Onsager's bound for 35 line charges in a round harmonic trap

35 classical line charges (or point vortices) move in a plane: 20 of kind A (charge q = 1) and 15 of kind B (charge q = 3). A pair at distance r has the energy −qq′ ln r, and the trap gives each particle qρ²/2, where ρ is its distance from the centre. Enclose the lowest energy E₀.

Bounds are rounded outwards (lower ones down, upper ones up). Gaps come from the printed bounds, and shares of the gap are rounded so that they add up.

Onsager's idea is to smear each charge over a disc of radius a. By Newton's theorem that can only lower the repulsions, and it adds the self-energy q²(1/8 − ½ ln a). The result is a charged fluid, whose energy is convex in its density, so it can't lie below the fluid's equilibrium.

The fluid. A layer that encloses the charge y balances at ρ² = y, and adds (y/2)(1 − ln y) per unit charge, whose integral is y²(3/8 − ¼ ln y). Here y runs from 0 to 65, so ρ runs from 0 to 8.0623 and the energy is −2824.822.

Smearing also raises a particle's trap energy by (1/4)qa². The two costs are least at a² = q, when the disc has the fluid's density, and then total q²(3/8 − ½ ln a). The table uses the unrounded a.
kind | a | cost each | cost in all
A | 1 | 0.375 | 7.500
B | 1.7321 | 0.90312 | 13.547
Subtracting 21.047 gives E₀ ≥ −2845.869.

The best of 300 numerical descents gives −2845.869 ≤ E₀ ≤ −2845.398. Its particles lie at these ρ:
kind | fluid | crystal | 2a | median distance to the nearest particle of any kind
A | 0.00–8.06 | 20 at 0.87–7.40 | 2.00 | 1.83
B | 0.00–8.06 | 1 at 1.61, 1 at 2.78, 1 at 3.24, 1 at 3.69, 4 at 4.64–5.05, 7 at 6.50–6.62 | 3.46 | 2.47

Overlapping discs account for 12.7% of the gap (uncertified, from unrounded values): 10 AA pairs within 2.00, the closest at 1.56 (2.4%); 40 AB pairs within 2.73, the closest at 2.35 (5.3%) and 19 BB pairs within 3.46, the closest at 3.08 (5.0%). The rest is the smeared crystal's energy above the fluid's. Relative to Σq² = 155, the gap is 0.30%. Other shapes, each at its best size, do no better:
smearing | lower bound | gap
hollow rings | −2853.36 | 5.1%
Gaussian clouds | −2848.87 | 2.2%
discs of one radius, 1.544 | −2849.28 | 2.5%